How much do the electrons of Rn⁷¹⁺ repel?

Rn⁷¹⁺ (phosphorus-like radon) has 15 electrons and a fixed nucleus, with H = Σᵢ(−½∇ᵢ² − 86/rᵢ) + W (continuum, nonrelativistic, atomic units), where W sums 1/rᵢⱼ over 105 pairs. Bound ⟨W⟩ and ⟨Σ1/rᵢ⟩ in an exact ground state, of energy E.

Bounds are rounded outwards (lower ones down, upper ones up). The gap and percentages come from the printed numbers.

The Hartree–Fock determinant [Ne] 3s² 3p³ ⁴S° gives E ≤ −15682. So for any number t, a lower bound L on H + tW gives, in the ground state, t⟨W⟩ ≥ L − E ≥ L + 15682. Smearing the 15 electrons to Gaussians of width s lowers their repulsion, and their difference from a screening charge (charges q shaped like exp(−r²/a²)) has a positive Coulomb energy. Dropping that square gives Onsager's inequality W ≥ Σᵢu(rᵢ) − D, with u(r) = maxₛ[Σq erf(r/√(a² + s²))/r − 1/(√(2π)s)] and D = ΣΣqq′/√(π(a² + a′²)). That leaves independent electrons, whose lowest levels we add up. At t = 0, (q, a) = (1.9, 0.018), (6.5, 0.052), (6.5, 0.14) gives D ≤ 1195.74 (the unrounded sum of self-energies near 80.0, 324, 120 and cross terms near 253, 98.7, 319). At a few radii, with one term for each Gaussian and the smeared electron's self-energy last, adding the terms as rounded:

r | best s | u(r) | screened charge 86 − ru
0.01 | 0.012 | 92 + 136 + 52 − 33 = 247 | 83.5
0.02 | 0.015 | 73 + 130 + 52 − 27 = 228 | 81.4
0.05 | 0.025 | 37.2 + 101.4 + 49.5 − 16.0 = 172.1 | 77.4
0.1 | 0.045 | 18.9 + 62.4 + 43.1 − 8.9 = 115.5 | 74.5
0.2 | 0.089 | 9.5 + 32.3 + 29.6 − 4.5 = 66.9 | 72.6
0.5 | 0.25 | 3.78 + 12.93 + 12.82 − 1.60 = 27.93 | 72.0

Lower bounds on the filled levels of −½∇² − 86/r + u are 1s² −3465.70, 2s² −774.80, 2p⁶ −760.33, 3s² −322.09, 3p³ −316.38, so E ≥ −14636.30 − 1195.74 ≥ −15833. That gap, 151 or 0.96% of the upper bound's size, gets divided by t, so t can't be small, while a large t distorts the atom.

The ground state's kinetic energy is |E| (virial theorem), so rescaling it gives the sharper 2|E| − t⟨W⟩ ≤ 2√(|E||L|). As |E| − √(|E||L|) grows with |E| here, 15682 may stand for |E|. The table shows both versions.

t | L | ⟨W⟩, plain | ⟨W⟩, rescaled
−1 | −16847 | ≤ 1165 | ≤ 1145
−0.95 | −16795 | ≤ 1172 | ≤ 1152
−0.7 | −16537 | ≤ 1222 | ≤ 1206
−0.5 | −16333 | ≤ 1302 | ≤ 1289
−0.2 | −16031 | ≤ 1745 | ≤ 1736
0.5 | −15346 | ≥ 672 | ≥ 675
1 | −14875 | ≥ 807 | ≥ 817
1.5 | −14418 | ≥ 842 | ≥ 860
2 | −13976 | ≥ 853 | ≥ 877
3 | −13138 | ≥ 848 | ≥ 885
5 | −11662 | ≥ 804 | ≥ 863

At t = −1, the repulsion is gone, and L = −86²(2/2 + 8/8 + 5/18). Hence ⟨W⟩ ≤ 2(15682 − √(15682 × 16847))/(−1) ≤ 1145.

At t = 3, with u and D multiplied by 4, (q, a) = (2, 0.019), (6.9, 0.062), (6, 0.2) gives 4D ≤ 3971.12 (the unrounded sum of self-energies near 336, 1225, 287 and cross terms near 961, 270, 892) and, per electron, the lower bounds 1s² −2880.63, 2s² −397.85, 2p⁶ −352.30, 3s² −107.26, 3p³ −93.72, so H + tW ≥ −9166.44 − 3971.12 ≥ −13138. Hence ⟨W⟩ ≥ 2(15682 − √(15682 × 13138))/3 ≥ 885.

So 885 ≤ ⟨W⟩ ≤ 1145, around the determinant's 1128. The width is 23% of that value and 1.7 times the energy gap, and rescaling removed 17% of the plain interval. The virial theorem also gives 86⟨Σ1/rᵢ⟩ = ⟨W⟩ + 2|E|, so ⟨Σ1/rᵢ⟩ is between (885 + 31364)/86 ≥ 374.9 and (1145 + 31666)/86 ≤ 381.6. The determinant has 2 × 85.47 + 2 × 20.48 + 6 × 20.45 + 2 × 8.68 + 3 × 8.62 ≈ 377.8, subshell by subshell. The ratio of repulsion to nuclear attraction, ⟨W⟩/(⟨W⟩ + 2|E|), lies between 0.027 and 0.036.